Heisenberg triangular-lattice fragment of five spins with a mode that stretches one bond and shortens another

With Pauli matrices X, Y, Z, and no cut-off on the quanta, whose energy is the unit,
H = h + a†a + gV(a + a†), g = 0.3,
h = 0.25(X₁X₂ + Y₁Y₂ + Z₁Z₂ + X₂X₃ + Y₂Y₃ + Z₂Z₃ + X₂X₄ + Y₂Y₄ + Z₂Z₄ + X₂X₅ + Y₂Y₅ + Z₂Z₅ + X₃X₄ + Y₃Y₄ + Z₃Z₄ + X₄X₅ + Y₄Y₅ + Z₄Z₅),
V = −X₂X₃ − Y₂Y₃ − Z₂Z₃ + X₄X₅ + Y₄Y₅ + Z₄Z₅.
Enclose the lowest energy E.

Bounds, which may include a small safety margin, are rounded outwards (lower ones down, upper ones up). Gaps come from the printed numbers.

h has the lowest level −2.000. With |A|² = A†A, dropping |a + gV|² leaves h − 0.09V² ≥ −2.770, where
V² = 6 − 2(X₂X₃ + Y₂Y₃ + Z₂Z₃ + X₄X₅ + Y₄Y₅ + Z₄Z₅) − 2(X₂X₃X₄X₅ + X₂X₃Y₄Y₅ + X₂X₃Z₄Z₅ + Y₂Y₃X₄X₅ + Y₂Y₃Y₄Y₅ + Y₂Y₃Z₄Z₅ + Z₂Z₃X₄X₅ + Z₂Z₃Y₄Y₅ + Z₂Z₃Z₄Z₅).
The bound ignores the commutators
C = [h, V] = 0.5i(X₁Y₂Z₃ − X₁Z₂Y₃ − Y₁X₂Z₃ + Y₁Z₂X₃ + Z₁X₂Y₃ − Z₁Y₂X₃ + X₂Y₃Z₅ − X₂Z₃Y₅ − Y₂X₃Z₅ + Y₂Z₃X₅ + Z₂X₃Y₅ − Z₂Y₃X₅ − X₃Y₄Z₅ + X₃Z₄Y₅ + Y₃X₄Z₅ − Y₃Z₄X₅ − Z₃X₄Y₅ + Z₃Y₄X₅),
D = [V, C] = −2(X₁X₂ + Y₁Y₂ + Z₁Z₂ − X₁X₃ − Y₁Y₃ − Z₁Z₃ + X₂X₅ + Y₂Y₅ + Z₂Z₅ + X₃X₄ + Y₃Y₄ + Z₃Z₄) + 4(X₃X₅ + Y₃Y₅ + Z₃Z₅) + 2(X₂Y₃X₄Y₅ − X₂Y₃Y₄X₅ + X₂Z₃X₄Z₅ − X₂Z₃Z₄X₅ − Y₂X₃X₄Y₅ + Y₂X₃Y₄X₅ + Y₂Z₃Y₄Z₅ − Y₂Z₃Z₄Y₅ − Z₂X₃X₄Z₅ + Z₂X₃Z₄X₅ − Z₂Y₃Y₄Z₅ + Z₂Y₃Z₄Y₅),
C†C = 4.5 − 0.5(X₁X₂ + Y₁Y₂ + Z₁Z₂ + X₁X₃ + Y₁Y₃ + Z₁Z₃ + X₂X₅ + Y₂Y₅ + Z₂Z₅ + X₃X₄ + Y₃Y₄ + Z₃Z₄ + X₄X₅ + Y₄Y₅ + Z₄Z₅) + X₁X₅ + Y₁Y₅ + Z₁Z₅ − X₂X₃ − Y₂Y₃ − Z₂Z₃ + X₂X₄ + Y₂Y₄ + Z₂Z₄ − X₃X₅ − Y₃Y₅ − Z₃Z₅ − X₁X₂X₃X₅ − Y₁Y₂Y₃Y₅ − Z₁Z₂Z₃Z₅ − X₂X₃X₄X₅ − Y₂Y₃Y₄Y₅ − Z₂Z₃Z₄Z₅ − 0.5(X₁X₂Y₃Y₅ + X₁X₂Z₃Z₅ + X₁Y₂X₃Y₅ + X₁Z₂X₃Z₅ + Y₁X₂Y₃X₅ + Y₁Y₂X₃X₅ + Y₁Y₂Z₃Z₅ + Y₁Z₂Y₃Z₅ + Z₁X₂Z₃X₅ + Z₁Y₂Z₃Y₅ + Z₁Z₂X₃X₅ + Z₁Z₂Y₃Y₅ + X₁Y₂X₄Y₅ − X₁Y₂Y₄X₅ + X₁Z₂X₄Z₅ − X₁Z₂Z₄X₅ − Y₁X₂X₄Y₅ + Y₁X₂Y₄X₅ + Y₁Z₂Y₄Z₅ − Y₁Z₂Z₄Y₅ − Z₁X₂X₄Z₅ + Z₁X₂Z₄X₅ − Z₁Y₂Y₄Z₅ + Z₁Y₂Z₄Y₅ + X₂X₃Y₄Y₅ + X₂X₃Z₄Z₅ + X₂Y₃Y₄X₅ + X₂Z₃Z₄X₅ + Y₂X₃X₄Y₅ + Y₂Y₃X₄X₅ + Y₂Y₃Z₄Z₅ + Y₂Z₃Z₄Y₅ + Z₂X₃X₄Z₅ + Z₂Y₃Y₄Z₅ + Z₂Z₃X₄X₅ + Z₂Z₃Y₄Y₅).

Eigenstates have ⟨[H, Va]⟩ = ⟨(C − V)a − gV²⟩ = 0. Adding cg times this and its adjoint turns the square into |a + g(1 − c)V − gcC|², and leaves h − g²[(1 + c²)V² − c(1 − c)D + c²C†C]. Its lowest level, a lower bound on E for any c, is at least −2.716 at c = 0.05, −2.684 at 0.1, −2.674 at 0.15, −2.684 at 0.2 and −2.715 at 0.25 (near the best of eleven values tried, 9 ms in all). For c = 0.15 the operator is
h − 0.092025V² + 0.011475D − 0.002025C†C.

The adiabatic bound works with the coordinate q = (a + a†)/2 instead. The zero-point energy of an oscillator of frequency κ gives a†a ≥ (1 − κ²)q² − (1 − κ)/2, and what is left can be minimized at each q. The lowest level of h + 0.6qV is concave in q, so it lies above its chords, and its slope is at most 2.46 in size. At q = −1.6, −1.4, …, 1.6 it is at least −4.446, −3.978, −3.514, −3.054, −2.601, −2.159, −1.948, −1.948, −2.001, −2.122, −2.359, −2.706, −3.115, −3.553, −4.006, −4.467, −4.933. With κ = 0.2 the worst piece is −1.288 − 2.265q + 0.96q² − 0.4, at q ≈ 1.180, so E ≥ −3.024. A finer and wider grid gives −3.024 at κ = 0.2, and a coherent state at q = 1.15 gives E ≤ −2.568.

Ritz gives −2.226 with 1 quantum, −2.416 with 2, −2.577 with 4 and −2.604935 with 8. From below, E ≥ x if every 32×32 pivot Fₙ = h + n − x − (n + 1)g²VFₙ₊₁⁻¹V is positive, where a completed square shows Fₙ ≥ n/2 for large n. With that and Ritz at 19 quanta, E is in [−2.6050072, −2.6050071] (40 ms). Relative to the shift from h's level (≈ 0.605) the gaps are 27% (square), 11% (commutator) and 69% (adiabatic).

uncertified means | h | V² | D | C†C
lowest level at c = 0 | −1.58 | 13.26 | 14.46 | 9.35
at c = 0.15 | −1.51 | 13.66 | 9.66 | 9.12
Ritz state, with ⟨a†a⟩ ≈ 1.2 | −1.37 | 14.33 | 6.18 | 8.96

As g varies, with the lower bounds on the left:
g | square | commutator (c) | adiabatic (κ) | E | coherent state
0.075 | −2.021 | −2.015 (0.25) | −2.068 (0.92) | [−2.011, −2.010] | −2.002
0.15 | −2.099 | −2.074 (0.2) | −2.192 (0.7) | [−2.051, −2.050] | −2.012
0.225 | −2.312 | −2.245 (0.2) | −2.470 (0.35) | [−2.185, −2.184] | −2.076
0.3 | −2.770 | −2.674 (0.15) | −3.024 (0.2) | [−2.606, −2.605] | −2.568
0.45 | −4.436 | −4.344 (0.05) | −4.777 (0.1) | [−4.300, −4.299] | −4.293
0.6 | −6.914 | −6.813 (0.05) | −7.280 (0.05) | [−6.792, −6.791] | −6.790